Quantum bond vibrations in an acyclic C₁₂H₁₄ skeleton

In a Su–Schrieffer–Heeger model without Coulomb terms, 12 π electrons in all, each of spin ½, move on 12 carbon atoms, bonded along 1–2–3–4–5–6–7–8, 3–12, 5–10–11, 6–9. The one-electron matrix h has −t on each of the 11 bonds, and each t is the coordinate of its own untruncated oscillator, with the potential (t − 1)²/κ and the quantum ω. In units of an unstrained bond's hopping, κ = 0.6 and ω = 0.1. Enclose the ground energy E, counted from the free oscillators' zero-point energy.

Bounds are rounded outwards (lower ones down, upper ones up), and both terms of a bond's energy are rounded so as to lower it. The tables' gaps come from the printed numbers.

At t = 1, det(x + h) = x¹² − 11x¹⁰ + 42x⁸ − 68x⁶ + 47x⁴ − 13x² + 1. The occupied Hückel levels are −2.192, −1.784, −1.329, −0.821, −0.672, −0.349, which before rounding give −14.293. A Lewis structure that doubles 1–2, 3–12, 4–5, 6–9, 7–8, 10–11, at t = 1.6, gives E ≤ −6·2.6 = −15.6.

At any geometry the electrons' energy is at least −tr|X|, with X = h − μ, and tr|X| ≤ tr(A + XA⁻¹X)/2 for every matrix A > 0. That is quadratic in the t's, so H lies above a set of softened harmonic oscillators. For μ = 0 and a diagonal A, each atom adds −A/2. A bond gains −ct², with c the mean of 1/A on its two atoms, and its ground energy is −c/(1 − κc) + (ω/2)(√(1 − κc) − 1).
A = 2, as in McClelland's bound, gives E ≥ −12·1 − 11(0.7143 + 0.0082) = −19.9475. Better, take A = 1.5 on the five atoms with one bond, 2 on the four atoms with two bonds and 2.4 on the three atoms with three bonds:
three bonds of type 1–2: c = 7/12, 1 − κc = 13/20, energy −0.8975 − 0.0097
two bonds of type 1–3: c = 13/24, 1 − κc = 27/40, energy −0.8025 − 0.009
five bonds of type 2–3: c = 11/24, 1 − κc = 29/40, energy −0.6322 − 0.0075
one bond of type 3–3: c = 5/12, 1 − κc = 3/4, energy −0.5556 − 0.0067
So E ≥ −(5·1.5 + 4·2 + 3·2.4)/2 − 3·0.9072 − 2·0.8115 − 5·0.6397 − 1·0.5623 = −19.4554.

From above, relaxing the bonds to t = 1 + κp, with p the bond order, moves the levels to −2.92, −2.42, −1.93, −1.31, −1.12, −0.65, at an elastic cost of 3.231. From the unrounded levels, that determinant gives E ≤ −17.457, and mixing in states with one phonon and one electron–hole pair gives E ≤ −17.481 (20 ms). The unrounded levels' HOMO–LUMO gap goes from 0.698 to 1.293. The tables give upper minus lower bound relative to the upper bound's gain over Hückel, here 3.188. The choice A = |X|, with μ at the Fermi level, makes the inequality exact at one geometry. At the relaxed one its diagonal is 1.47, 1.87, 2.18, 1.68, 2.05, 2.15, 1.88, 1.47, 1.32, 1.89, 1.44, 1.29. The first two rows are worked above, and each later bound is a separate certificate with a full matrix A.
A | E ≥ | gap
a number | −19.9475 | 77%
by number of bonds | −19.4554 | 62%
|X| with every t ≈ 1.39 | −18.052 | 18%
|X| at the relaxed geometry | −17.591 | 3.5%
optimized (6 ms) | −17.590 | 3.4%

At the relaxed geometry the comparison potential touches the true one and is convex, so for classical nuclei that geometry is the global minimum (to 10⁻⁶ in energy). The optimized A leaves frequencies of 0.64, 0.68, 0.69, 0.73, 0.74, 0.75, 0.80, 0.81, 0.84, 0.85, 0.86 times ω. Against the determinant it loses 0.133, 0.85% of that in the potential's minimum and 99.15% in zero-point energy, while the phonon admixture gains 0.024. Uncertified:
bonds | Hückel p | relaxed t | mean t in the lower bound
1–2, 7–8 | 0.91 | 1.56 | 1.56
2–3 | 0.40 | 1.20 | 1.20
3–4 | 0.46 | 1.24 | 1.24
3–12 | 0.79 | 1.51 | 1.50
4–5 | 0.73 | 1.48 | 1.47
5–6 | 0.39 | 1.21 | 1.21
5–10 | 0.44 | 1.22 | 1.22
6–7 | 0.41 | 1.21 | 1.21
6–9 | 0.81 | 1.52 | 1.52
10–11 | 0.89 | 1.55 | 1.55

one change | range of relaxed t | E ≥, relaxed A | E ≥, optimized A | E ≤ | gap
ω = 0.03 | as above | −17.498 | −17.498 | −17.465 | 1.0%
ω = 0.3 | as above | −17.855 | −17.846 | −17.525 | 9.9%
ω = 0.5 | as above | −18.120 | −18.094 | −17.562 | 16%
ω = 1 | as above | −18.782 | −18.689 | −17.640 | 31%
κ = 0.1 | 1.04 to 1.09 | −14.839 | −14.839 | −14.815 | 4.6%
κ = 0.2 | 1.08 to 1.18 | −15.387 | −15.386 | −15.342 | 4.2%
κ = 0.3 | 1.11 to 1.28 | −15.935 | −15.935 | −15.872 | 4.0%
κ = 1.2 | 1.34 to 2.15 | −20.948 | −20.947 | −20.777 | 2.6%
κ = 1.5 | 1.40 to 2.44 | −22.649 | −22.647 | −22.456 | 2.3%